The ground-state spin of spins 2 on a pentagonal bipyramid

All 7 sites have spin s = 2. H = Σ J Sᵢ·Sⱼ over 15 bonds:
J = 2 on 1–6, 1–7, 2–6, 2–7, 3–6, 3–7, 4–6, 4–7, 5–6, 5–7
J = 1 on 1–2, 1–5, 2–3, 3–4, 4–5
Without diagonalizing, which total spin from 0 to 14 has the least energy E(S)? M is the total Sᶻ.

Bounds are rounded outwards (lower ones down, upper ones up). Differences and the percentage come from the printed bounds.

Lieb–Mattis fails on the loop 1–2–6–1, with its 3 antiferromagnetic bonds. A best collinear state turns 6, 7 down and frustrates 1–2, 1–5, 2–3, 3–4, 4–5, for an energy −100 + 2×20 = −60 and |M| = 6.

S(A) sums the spins on the sites A, and a ⊗ b → c gives the sizes of two spins and of their sum. In a coupled state Sᵢ acts as gᵢS(A) (projection theorem), with g = 1 at first. Joining A to B adds the energy K times the product S(A)·S(B), where K = Σ J gᵢgⱼ over the bonds between them:
  Align S(1…5) to 10: g = 1/5, inner bonds 5×1×4 = 20.
  Align S(6,7) to 4: g = 1/2.
  S(1…5) with S(6,7), 10 ⊗ 4 → 6: product (42 − 110 − 20)/2 = −44, K = 10×2×(1/5)×(1/2) = 2, energy −88.
So min E ≤ 20 − 88 = −68, with S = 6. DMRG finds nothing lower, which leaves E(6) ≤ −68. Any sector with a lower bound above that is out.

Split H − (274/19)M into solvable pieces and their symmetry images, whose minima add up to a lower bound. M′ is a piece's own M:
  (3/19) S₁·S₂ − (12/19)M′ is least at 2 ⊗ 2 → 3: (3/19)×0 − (12/19)×3 = −36/19; likewise S₁·S₅, S₂·S₃, S₃·S₄ and S₄·S₅
  (4/19) S(1,2,6)² − (24/19)M′ is least at spin 2: (4/19)×6 − (24/19)×2 = −24/19 [10 images]
  (22/19) S(6,7)·S(1…5) − (154/19)M′ is least at 4 ⊗ 10 → 6: (22/19)×(−44) − (154/19)×6 = −1892/19
Bonds in several pieces get their full J: 2×8/19 + 3/19 = 1 on 1–2; 22/19 + 2×8/19 = 2 on 1–6 (and bonds equivalent by symmetry). The pieces' fields total 154/19 + 4×24/19 + 2×12/19 = 274/19 on 1…5; 154/19 + 5×24/19 = 274/19 on 6, 7. Subtract the squares' s(s+1) terms, 720/19. The sum is −5×36/19 − 10×24/19 − 1892/19 − 720/19 = −3032/19, so at M = S, E(S) ≥ −3032/19 + (274/19)S. That reaches −68 at S ≈ 6.35, and excludes S ≥ 7.

A moment bound minimizes ⟨H⟩ requiring only ⟨O†O⟩ ≥ 0 for spin polynomials O of a given degree (at degree 3, scalars and vectors on connected sites), and that S² acts as S(S+1) in the moments used. Optimality adds two facts about a sector's lowest state: ⟨[H, Sᵢ·Sⱼ×Sₖ]⟩ = 0, and ⟨[O, [H, O]]⟩ ≥ 0 for O = Σ c Sᵢ·Sⱼ. Certified bounds on E(S) (costs are for S = 6), with a dash where one wasn't run:
S | multiplets | degree 1 (4 moments, <0.1 s) ≥ | degree 2 (29, <0.1 s) ≥ | + optimality (29, <0.1 s) ≥ | + degree 3 (146, 0.6 s) ≥ | trial ≤
0 | 260 | −63.588 | – | – | – | –
1 | 735 | −71.707 | −58.351 | – | – | –
2 | 1085 | −76.734 | −61.780 | – | – | –
3 | 1260 | −80.907 | −64.444 | – | – | –
4 | 1260 | −84.316 | −66.365 | – | – | –
5 | 1120 | −86.983 | −67.549 | −67.526 | −67.356 | −67.236
6 | 895 | −88.916 | −68.001 | −68.001 | −68.001 | −68.000
7 | 645 | −88.001 | −54.001 | −54.001 | −54.001 | −53.999
The spins not listed are already excluded.

Degree 1 removes S = 0; degree 2 removes S = 1 to 5. E(6) is enclosed to 0.001 (0.0015% of 68). So the ground state has S = 6, as the collinear state suggests. The lowest level of another spin lies between −67.356 + 68 = 0.644 and −67.236 + 68.001 = 0.765 higher.

Uncertified mean ⟨Sᶻᵢ⟩ at M = S = 6 in the last relaxation (trial state in brackets): 1.89 (1.89) on {1…5}, −1.71 (−1.71) on {6,7}. Over all sites they add up to M, apart from rounding.